The saturation field of the spin-(½, 1) Heisenberg comb on a J₁–J₂ backbone

Each cell n ∈ ℤ has spins aₙ and bₙ of lengths ½ and 1 (ħ = 1), and

H = H₀ − h Sᶻ_total, with H₀ = Σₙ [−aₙ·aₙ₊₁ + 0.5 (aₙ·bₙ + aₙ·aₙ₊₂)].

Bracket h_sat, the least h at which the polarized state is a ground state.

Bounds and percentage ranges are rounded outwards (lower ends down, upper ends up), but values after ≈ are rounded to the nearest. Excesses come from the printed numbers.

The polarized state has ⟨H₀⟩ = −1/4 + 0.5 × 1/2 + 0.5 × 1/4 = 0.125 per cell. A magnon (one spin lowered by a step) of momentum k costs an eigenvalue of h + T, where the Hermitian matrix T has

T_aa = −cos k + 0.5 cos 2k, T_bb = −0.25, T_ab = 0.25√2.

With u = cos k, det(h + T) = h² + u²h − uh − 0.75h − 0.25u² + 0.25u. This is h(h − 0.75) at k = 0 and h² + 1.25h − 0.5 at k = π. Over all k, the largest root in h occurs at cos k = 1/2. Below it a magnon lowers the energy, so h_sat ≥ h₁ = (2 + √3)/4 ≈ 0.93301.

For each spin let ν = s − Sᶻ and β = S⁺/√(2s). Then, summing the quadratic form over sites, H = const + β†(h + T)β + V, with

V = Σₙ [−ν(aₙ)ν(aₙ₊₁) + 0.5 [ν(aₙ)ν(bₙ) + ν(aₙ)ν(aₙ₊₂)] + (h − 0.25) ν(bₙ)(ν(bₙ) − 1)/2].

Magnons attract through ν(aₙ)ν(aₙ₊₁), so h₁ might not suffice.

N magnons that change H₀ by E prove h_sat ≥ −E/N. A site named twice is lowered twice. On Bloch sums of the magnon pairs a₁a₂, a₁b₂, a₁a₄ and b₁a₂ with momentum π, H₀ changes by [[−1.5, 0.25√2, 0.5, 0.25√2], [0.25√2, −0.25, 0, −0.25], [0.5, 0, 0, 0], [0.25√2, −0.25, 0, −0.25]], with lowest level at most −1.8255, so h_sat ≥ 0.9127, not yet above h₁. Each row below limits the span from the first magnon to the last, in sites ordered a₁, b₁, a₂, …, which cramps the larger N.

N | greatest span | states | momentum | mean span | h_sat ≥ | above h₁?
2 | 48 | 97 | π | 2.6 | 0.9563 | yes
3 | 24 | 600 | 0.79π | 12.1 | 0.9418 | yes
4 | 12 | 644 | 0 | 9.2 | 0.8683 | no
5 | 8 | 404 | 0 | 7.4 | 0.6809 | no
6 | 6 | 144 | 0 | 5.3 | 0.4674 | no

The two magnons favour a₁a₂ (69%), a₁a₄ (8.1%) and a₁b₂ (8.0%), with the rest spread over other configurations.

From above, H is the sum of the translates of

K = −(1/2) (a₁·a₂ + a₂·a₃) + (1/4) (a₁·b₁ + a₂·b₂) + (1/2) a₁·a₃ − h[(1/3) (aᶻ₁ + aᶻ₂ + aᶻ₃) + (1/2) (bᶻ₁ + bᶻ₂)],

whose polarized state lies below all its states with 1, 2, 3 and 4 magnons beyond h ≈ 1.394, 1.160, 0.722 and 0.503 respectively (no larger number needs more than the highest of these), so h_sat ≤ 1.394. Longer runs of sites, and added terms that cancel between translates, give these upper bounds:

best cluster tried of each length | equal shares | best terms added | excess over 0.9563 | time
a₁…a₃ | 1.394 | 1.120 | 17% | 0.08 s
a₁…b₃ | 1.363 | 1.097 | 15% | 0.2 s
a₁…a₄ | 1.218 | 1.097 | 15% | 0.6 s

So 0.9563 ≤ h_sat ≤ 1.097, which exceeds h₁ by 2.4 to 17.6%. The lower bound comes from the row with N = 2 and greatest span 48, and the upper from the row a₁…b₃, by separate certificates that are not printed.

With coupling g on aₙ·bₙ + aₙ·aₙ₊₂, and 2, 3 and 4 magnons kept within spans of only 32, 16 and 10 sites, which can understate or hide their binding:

g | h₁ | reached at | from 2 to 4 magnons | best upper bound on a₁…a₄
0.25 | 0.375 | k = 0 | not needed | 0.3751
0.75 | (43 + √1273)/48 ≈ 1.6391 | cos k = 1/3 | 1.7062 (N = 2) | 1.8925
1 | (21 + 3√33)/16 ≈ 2.3896 | cos k = 1/4 | 2.4698 (N = 2) | 2.6888
1.5 | (26 + √451)/12 ≈ 3.9364 | cos k = 1/6 | 4.0178 (N = 2) | 4.2817
2 | (97 + 3√697)/32 ≈ 5.5063 | cos k = 1/8 | 5.5807 (N = 2) | 5.8747